Lower bounds from smaller clusters, for d K⁺ K⁻ π⁻

Four point charges move in continuous three-dimensional space, with H = Σ pᵢ²/2mᵢ + Σᵢ<ⱼ qᵢqⱼ/rᵢⱼ and ħ = 1. Particles 1 to 4 are d, K⁺, K⁻, π⁻, with charges +1, +1, −1, −1 and masses 17.75, 4.672, 4.672, 1.321 in muon masses, so that energies are in muonic hartree. Only Coulomb forces act, and nothing decays. E is the bottom of the spectrum, at zero total momentum. Labels such as 13 name groups of particles. Bound E by splitting H.

Bounds are rounded outwards (lower ones down, upper ones up), with the hydrogen molecules' inverse masses and each ν in the sums over pairs rounded down. Gaps, and percentages of them, come from the printed numbers.

If H is split into pieces, E is at least the sum of their ground energies. An attraction −g/r with kinetic energy νk²/2, where the momentum k is conjugate to the separation, has the ground energy −g²/(2ν). An isolated pair has ν = 1/mᵢ + 1/mⱼ:
attracting pairs | g | ν | energy alone
13 | 1 | 1/17.75 + 1/4.672 | −1.849
14 | 1 | 1/17.75 + 1/1.321 | −0.6147
23 | 1 | 1/4.672 + 1/4.672 | −1.168
24 | 1 | 1/4.672 + 1/1.321 | −0.5149

Drop the repulsions (12, 34) and divide each particle's kinetic energy equally among its attractions. Rounded down, the pairs get ν₁₃ = 0.1351; ν₁₄ = 0.4066; ν₂₃ = 0.2140; ν₂₄ = 0.4855, so E ≥ −½[1/0.1351 + 1/0.4066 + 1/0.2140 + 1/0.4855] ≥ −8.2970. Better, particle 1 gives all to 13; 2 gives all to 23; 3 gives 0.87 to 13 and 0.13 to 23; 4 gives 0.5 to 14 and 0.5 to 24. Then ν₁₃ = 0.2425; ν₁₄ = ν₂₄ = 0.3785; ν₂₃ = 0.2418, and E ≥ −½[1/0.2425 + 2 × 1/0.3785 + 1/0.2418] ≥ −6.7717.

At zero total momentum p₁ can be eliminated, and any combination Σcₙpₙ with cⱼ − cᵢ = 1 (and c₁ = 0) is conjugate to the separation of i and j. A semidefinite program picks
k₁₃ = 0.467p₂ + p₃ + 0.258p₄, ν₁₃ = 0.241
k₁₄ = 0.156p₂ + 0.062p₃ + p₄, ν₁₄ = 0.491
k₂₃ = −0.72p₂ + 0.28p₃ − 0.205p₄, ν₂₃ = 0.332
k₂₄ = −0.253p₂ − 0.045p₃ + 0.747p₄, ν₂₄ = 0.522
To three decimals, Σνk² is 0.27p₂² + 0.27p₃² + 0.812p₄² + 0.113p₂·p₃ + 0.112p₂·p₄ + 0.112p₃·p₄, and twice the kinetic energy is 0.27p₂² + 0.27p₃² + 0.813p₄² + 0.113p₂·p₃ + 0.113p₂·p₄ + 0.113p₃·p₄. Unrounded, the latter minus the former is positive semidefinite. So E ≥ −½[1/0.241 + 1/0.491 + 1/0.332 + 1/0.522] ≥ −5.5569.

A triple can also keep part of a repulsion. Each takes a positive part of the kinetic form, which fixes its three ν (rounded here, with their shares of the isolated values; the rest of each is spent in triples that lack that pair). Its energy is at least inf (hφ)/φ for its Hamiltonian h and any φ > 0 (Barta). Here log φ is a polynomial of 255 terms in compactified distances, and Bernstein expansions verify the infimum. With optimized shares:
134: potential −0.43/r₁₃ − 0.73/r₁₄ + 0.66/r₃₄, with ν₁₃ = 0.1149 (42%), ν₁₄ = 0.3226 (40%), ν₃₄ = 0.1944 (20%). Its pair 14 alone would have −0.8259, and the triple is above −0.83329.
234: potential −0.25/r₂₃ − 0.52/r₂₄ + 0.34/r₃₄, with ν₂₃ = 0.1365 (32%), ν₂₄ = 0.4027 (41%), ν₃₄ = 0.1016 (10%). Its pair 24 alone would have −0.3357, and the triple is above −0.33776.
123: potential −0.57/r₁₃ − 0.75/r₂₃ + 0.79/r₁₂, with ν₁₃ = 0.1548 (57%), ν₂₃ = 0.2679 (63%), ν₁₂ = 0.0337 (12%). Its pair 13 alone would have −1.049, and the triple is above −1.06097.
124: potential −0.27/r₁₄ − 0.48/r₂₄ + 0.21/r₁₂, with ν₁₄ = 0.3702 (46%), ν₂₄ = 0.4568 (47%), ν₁₂ = 0.0080 (3.0%). Its pair 24 alone would have −0.2522, and the triple is above −0.29872.
So E ≥ −0.83329 − 0.33776 − 1.06097 − 0.29872 ≥ −2.5308.

Alternatively, keep all six forces. At each distance R of its nuclei, a hydrogen molecule's electrons lie above the clamped curve W(R), which includes 1/R and is bounded below separately. Let −ε(s) be the resulting lower bound on the nuclear motion sk²/2 + W, so that ε(0) = 1.1746. Let 3 and 4 play the molecule's electrons, with an inverse mass of at least a = 0.214, and keep only the relative motion of 1 and 2, whose inverse masses, rounded down, add up to ν = 0.27033. Scaling gives s = ν/a ≥ 1.2, and E ≥ −ε/a = −1.0118/0.214 ≥ −4.7281. Better, give a share θ of the whole potential to this molecule, with a = 0.214, and the rest to a second, of opposite charges, in which 1 and 2 play the electrons, with inverse mass b = 0.05633. What is left lets the nuclei vibrate with s = (0.27033 − 2b)/a ≥ 0.73 and (0.971 − 2a)/b ≥ 9.6. So E ≥ −1.0118θ²/a − 1.0118(1 − θ)²/b, whose maximum, near θ = 0.792, is at least −3.7429. The value ε = 1.0118 isn't set by the well, but is all that is proved about W beyond R = 170.

From above, the separately calculated fragments 13 + 24 give E ≤ −2.3641, which 200 correlated Gaussians don't improve. Relative to that energy:
pieces | E ≥ | gap | seconds
pairs, equal shares | −8.2970 | 251% | –
pairs, tuned shares | −6.7717 | 186% | –
pairs, mixed momenta | −5.5569 | 135% | 0.07
triples | −2.5308 | 7.1% | 110
one hydrogen molecule | −4.7281 | 99.996% | –
two hydrogen molecules | −3.7429 | 58% | –
Thus −2.5308 ≤ E ≤ −2.3641, from the row for triples. Triples close 95% of the gap that pairs leave.

The rest is uncertified. The triples' own trial energies add up to −2.5089, so up to about 13% of their gap comes from bounding them, and the rest from the splitting. With the repulsions dropped, the best triples would give about −5.39. The last column is the loss, relative to |E|, of the best splitting without that triple and its copies.
triple | loss without it
134 | 18%
234 | 9.3%
123 | 45%
124 | 6.9%